Weighted cluster bounds for the Hubbard model on the decorated diamond lattice at n = 1

Spin-½ electrons move on an infinite three-dimensional lattice with sites A, B, C, D, E and F in each cell. Each cell's bonds, with the far end's cell offset in brackets, are A–C, B–C, B–D, B–E, B–F, D–A(1,0,0), E–A(0,1,0), F–A(0,0,1). Coordination numbers are 4 for A and B, and 2 for C, D, E and F.

  H = −Σ_bonds t T_ij + Σ_sites (U/2) q_i²,

with T_ij = Σ_σ (c†_iσ c_jσ + h.c.) and q_i = n_i − 1. Here t = 1 and U = 2. There is n = 1 electron per site, and e is the ground-state energy per site. How well do clusters of 2 to 8 sites, and stars, bound e from below?

Bounds are rounded outwards (lower ones down, upper ones up), and levels are rounded down unless marked “about”. Unless stated otherwise, gaps and percentages come from the printed numbers.

Single bonds. Sharing each site's terms equally among its bonds writes H as a sum of two-site operators h.
  8 per cell (1 = A, 2 = C): h = −T_12 + 0.25 q_1² + 0.5 q_2². Its covalent and even ionic singlets form [[0, −2], [−2, 0.75]]. With N = 0 to 4 electrons the lowest levels are 0.75, 0.375 − 0.125√65 ≥ −0.6328, 0.375 − 0.125√265 ≥ −1.6599, 0.375 − 0.125√65 ≥ −0.6328 and 0.75.
The minima add, so e ≥ 8 × (−1.6599)/6 = −2.2132.

Stars. Give each site its own terms and half of each of its bonds. Its neighbours then enter through a single orbital 2, with hopping ½√(Σt²).
  A and B: Σt² = 4 × 1², so h = −T_12 + q_1², with lowest levels 1, 0.5 − 0.5√5 ≥ −0.6181, 0.5 − 0.5√17 ≥ −1.5616, 0.5 − 0.5√5 ≥ −0.6181 and 1 for N = 0 to 4.
  C, D, E and F: Σt² = 2 × 1², so h = −√0.5 T_12 + q_1², with lowest levels 1, 0.5 − 0.5√3 ≥ −0.3661, −1, 0.5 − 0.5√3 ≥ −0.3661 and 1 for N = 0 to 4.
So e ≥ [2 × (−1.5616) + 4 × (−1.0000)]/6 = −1.1872.

Upper bounds come from trial states. Uncorrelated sites, filled at random so as to minimize just the on-site terms, have energy 0. A Hartree–Fock state (local spins up to 0.31, a net spin of 0.17 per site) gives e ≤ −0.8847. Separate rods holding 7/8 of the bonds, in matrix-product states of bond dimension 50, give e ≤ −0.7283. A gap is the distance from a lower bound to −0.8847, relative to the energy 0.8847 gained over the uncorrelated sites.

Anderson's clusters. Averaging a ground state over the lattice's symmetries keeps its energy and gives equivalent terms equal means. The equivalent sites are A ~ B and C ~ D ~ E ~ F. So if a cluster operator h has the same total coefficient, for each type of term, as one cell of H, then 6e = ⟨h⟩, which is at least the lowest level λ of h over all sectors of particle number and Sᶻ. Particle–hole symmetry makes a chemical potential unnecessary. A cluster's means refer to the lowest state of h, or to a mixture if there are several. The table gives the lower bound on e when each total is shared equally, and when the shares are optimized. Sites are named by position, so B100 is site B of cell (1,0,0).
row | sites | shape | bonds | largest sector | equal weights | optimized | gap | seconds
(a) | B000 C000 D000 | path | 2 | 9 | −1.5091 | −1.5091 | 71% | <0.1
(b) | A000 B000 C000 | path | 2 | 9 | −1.4715 | −1.4715 | 66% | <0.1
(c) | B000 C000 D000 E000 | star | 3 | 36 | −1.2177 | −1.2177 | 38% | <0.1
(d) | A000 B000 C000 D000 | path | 3 | 36 | −1.5466 | −1.4372 | 62% | <0.1
(e) | B000 C000 D000 E000 F000 | star | 4 | 100 | −1.0459 | −1.0459 | 18% | <0.1
(f) | A000 B000 C000 D000 E000 F000 | tree | 5 | 400 | −1.2070 | −1.0147 | 15% | 0.3
(g) | A000 B000 C000 D000 E000 F000 A001 | tree | 6 | 1225 | −1.2915 | −1.0030 | 13% | 0.8
(h) | A000 B000 C000 D000 E000 F000 A001 A010 | tree | 7 | 4900 | −1.3374 | −0.9959 | 13% | 7
With equal weights (d), (f), (g) and (h) each lose to some smaller cluster. Optimized, (f) with 6 sites beats every equal-weight row.

Number the sites as listed, from 1. Row (d) has bonds 13 23 24. Its optimized weights round to
  h = −1.5 T_13 − 4 T_23 − 2.5 T_24 − 0.28 q_1² + 2.28 q_2² + 2.95 q_3² + 1.05 q_4².
With 0, 1, 2, … electrons the lowest levels are about 6.00, −1.27, −6.82, −8.00, −8.623, −8.00, −6.82, −1.27, 6.00. The proved minimum gives e ≥ −8.6229/6 ≥ −1.4372.

Row (f) has bonds 13 23 24 25 26. Its optimized weights round to
  h = −0.42 T_13 − 2.41 T_23 − 5.17(T_24 + T_25 + T_26)/3 − 0.21 q_1² + 2.21 q_2² + 3.02 q_3² + 0.98(q_4² + q_5² + q_6²)/3.
The levels are about 6.00, 0.13, −4.41, −5.59, −5.84, −6.089, −6.088, −6.089, −5.84, −5.59, −4.41, 0.13, 6.00. The proved minimum gives e ≥ −6.0888/6 = −1.0148. A separate certificate, not shown, has less rounded coefficients, and its own minimum over all particle numbers gives −1.0147.

Row (g) has bonds 13 23 24 25 26 67. In its certificate, h is the sum over rows of the coefficient times the average of the operators.
operators | equal share | mean at equal shares (uncertified) | optimized coefficient, rounded
T_ij, total −8:
  T_13, T_67 | 1/3 | 1.78 | −0.52
  T_23, T_26 | 1/3 | 0.71 | −4.14
  T_24, T_25 | 1/3 | 1.17 | −3.34
q_i² on A and B, total 2:
  q_1², q_7² | 2/3 | 0.36 | −0.24
  q_2² | 1/3 | 0.44 | 2.24
q_i² on C, D, E and F, total 4:
  q_3², q_6² | 1/2 | 0.38 | 3.46
  q_4², q_5² | 1/2 | 0.25 | 0.54
The levels are about 6.00, 0.45, −3.91, −5.20, −5.80, −6.009, −6.018, −6.017, −6.018, −6.009, −5.80, −5.20, −3.91, 0.45, 6.00. The proved minimum gives e ≥ −6.0180/6 = −1.0030. Equal weights let ⟨T_13⟩ exceed ⟨T_23⟩ by 1.07, and the optimum brings both to about 0.97.

Reweighting (g) gains 0.2885, or 71% of its gap at equal weights. By the unrounded bounds of separate runs, reweighting only T_ij gives 69% of that gain and only q_i² gives 13%.

The gap 0.1183 of (g) splits among the terms of H by the difference of their uncertified means:
term | coefficient per site | mean in the bound | in the best trial state | part of the gap
T_ij | −4/3 | 0.972 | 0.936 | 0.048
q_i² on A and B | 1/3 | 0.412 | 0.472 | 0.020
q_i² on C, D, E and F | 2/3 | 0.233 | 0.308 | 0.050

Result: −0.9959 ≤ e ≤ −0.8847, a gap of 13%. The lower bound comes from row (h), by a separate certificate that is not shown.